A one-dimensional mixture of three Bose gases and one Fermi gas with contact repulsion

Spinless particles fill an infinite line, with ħ = 1, total density 1 and pair potentials λc δ(x − x′). We bound the ground-state energy per particle, E, at λ = 0.02, 0.1, 1 and 10.

Species | Density | Mass | c with A | c with B | c with C | c with D
A (boson) | 0.1 | 1 | 5 | 1 | 2 | 1
B (boson) | 0.1 | 1 | 1 | 3 | 1 | 1
C (boson) | 0.5 | 1 | 2 | 1 | 4 | 2
D (fermion) | 0.3 | 1 | 1 | 1 | 2 | –

Bounds on E and e(γ) are rounded outwards (lower ones down, upper ones up). Gaps come from the printed numbers.

A Lieb–Liniger gas of density n, inverse mass μ and coupling g has the energy density μn³e(γ)/2, with γ = g/(μn). Here e rises from γ at weak coupling to π²/3, and is enclosed from its integral equation, at the unrounded γ. The lowest state of any symmetry is bosonic, so this is a lower bound for any set of species that share μ and g. Split H into such pieces, where the μ's of those that hold a species add to at most its 1/mass, and the g's of those that hold a pair to at most its λc. The pieces' energies add to a lower bound. Like fermions never meet, so their coupling counts as ∞.

λ | Piece | n | μ | g | γ | e(γ) ≥ | Energy
0.02 | ABCD | 1 | 0.03 | 0.02 | 0.667 | 0.4640 | 0.00696
0.02 | AC | 0.6 | 0.47 | 0.02 | 0.0709 | 0.06323 | 0.00321
0.02 | CD | 0.8 | 0.023 | 0.02 | 1.09 | 0.6809 | 0.00401
0.02 | A | 0.1 | 0.5 | 0.06 | 1.20 | 0.7333 | 0.00018
0.02 | B | 0.1 | 0.97 | 0.04 | 0.412 | 0.3109 | 0.00015
0.02 | C | 0.5 | 0.477 | 0.02 | 0.0839 | 0.07400 | 0.00221
0.02 | D | 0.3 | 0.947 | ∞ | ∞ | 3.289 | 0.04205
So E ≥ 0.0587.
0.1 | ABCD | 1 | 0.14 | 0.1 | 0.714 | 0.4906 | 0.03434
0.1 | AC | 0.6 | 0.4 | 0.1 | 0.417 | 0.3136 | 0.01355
0.1 | CD | 0.8 | 0.11 | 0.1 | 1.14 | 0.7041 | 0.01983
0.1 | A | 0.1 | 0.46 | 0.3 | 6.52 | 1.985 | 0.00046
0.1 | B | 0.1 | 0.86 | 0.2 | 2.33 | 1.158 | 0.00050
0.1 | C | 0.5 | 0.35 | 0.1 | 0.571 | 0.4090 | 0.00895
0.1 | D | 0.3 | 0.75 | ∞ | ∞ | 3.289 | 0.03330
So E ≥ 0.1109.
1 | ABCD | 1 | 0.43 | 1 | 2.33 | 1.158 | 0.2490
1 | AC | 0.6 | 0.19 | 1 | 8.77 | 2.215 | 0.0455
1 | CD | 0.8 | 0.31 | 1 | 4.03 | 1.591 | 0.1263
1 | A | 0.1 | 0.38 | 3 | 78.9 | 3.129 | 0.0006
1 | B | 0.1 | 0.57 | 2 | 35.1 | 2.945 | 0.0008
1 | C | 0.5 | 0.07 | 1 | 28.6 | 2.875 | 0.0126
1 | D | 0.3 | 0.26 | ∞ | ∞ | 3.289 | 0.0115
So E ≥ 0.446.
10 | ABCD | 1 | 0.95 | 10 | 10.5 | 2.346 | 1.1144
10 | CD | 0.8 | 0.0483 | 10 | 259 | 3.239 | 0.0400
10 | A | 0.1 | 0.05 | 40 | 8000 | 3.288 | 0.0001
10 | B | 0.1 | 0.05 | 20 | 4000 | 3.286 | 0.0001
10 | C | 0.5 | 0.0017 | 20 | 23500 | 3.288 | 0.0003
10 | D | 0.3 | 0.0017 | ∞ | ∞ | 3.289 | 0.0001
So E ≥ 1.155. Unused coupling: AC 10.

From above, a group of species shares one Lieb–Liniger wavefunction, with μ averaged over its particles and g over its pairs. Groups that overlap are independent, and add the mean field λc n n′ for each two of their species. Separate domains divide the line; n is then the density inside one, and its energy is weighted by its share.

λ | Group | Domain (share) | n | μ | g | γ | e(γ) ≤ | Energy
0.02 | A | 1 (1) | 0.1 | 1 | 0.1 | 1.00 | 0.6393 | 0.00032
0.02 | B | 1 (1) | 0.1 | 1 | 0.06 | 0.600 | 0.4259 | 0.00021
0.02 | C | 1 (1) | 0.5 | 1 | 0.08 | 0.160 | 0.1345 | 0.00841
0.02 | D | 1 (1) | 0.3 | 1 | ∞ | ∞ | 3.290 | 0.04442
Mean field adds 0.01040, so E ≤ 0.0638.
0.1 | A | 1 (1) | 0.1 | 1 | 0.5 | 5.00 | 1.769 | 0.00088
0.1 | B | 1 (1) | 0.1 | 1 | 0.3 | 3.00 | 1.353 | 0.00068
0.1 | C | 1 (1) | 0.5 | 1 | 0.4 | 0.800 | 0.5372 | 0.03358
0.1 | D | 1 (1) | 0.3 | 1 | ∞ | ∞ | 3.290 | 0.04442
Mean field adds 0.05200, so E ≤ 0.1316.
1 | AC | 1 (1) | 0.6 | 1 | 125/36 | 5.79 | 1.890 | 0.2041
1 | B | 1 (1) | 0.1 | 1 | 3 | 30.0 | 2.894 | 0.0014
1 | D | 1 (1) | 0.3 | 1 | ∞ | ∞ | 3.290 | 0.0444
Mean field adds 0.4200, so E ≤ 0.670.
10 | ABC | 1 (0.69) | 70/69 | 1 | 200/7 | 28.2 | 2.871 | 1.0342
10 | D | 2 (0.31) | 30/31 | 1 | ∞ | ∞ | 3.290 | 0.4622
So E ≤ 1.497.

Method | λ = 0.02 | λ = 0.1 | λ = 1 | λ = 10
E ≥, pieces of one species (0.03 s per λ) | 0.0533 | 0.0795 | 0.181 | 0.243
E ≥, pieces of up to two species (0.1 s) | 0.0575 | 0.1038 | 0.379 | 0.734
E ≥, pieces of up to three species (0.2 s) | 0.0587 | 0.1105 | 0.438 | 1.017
E ≥, pieces of up to four species (0.2 s) | 0.0587 | 0.1109 | 0.446 | 1.155
E ≤, all independent | 0.0638 | 0.1316 | 0.702 | 5.444
E ≤, one group | 1.6450 | 1.6450 | 1.645 | 1.645
E ≤, all apart | 0.1505 | 0.3194 | 0.966 | 1.535
E ≤, best grouping | 0.0638 | 0.1316 | 0.670 | 1.497
best gap/upper bound | 8.0% | 16% | 33% | 23%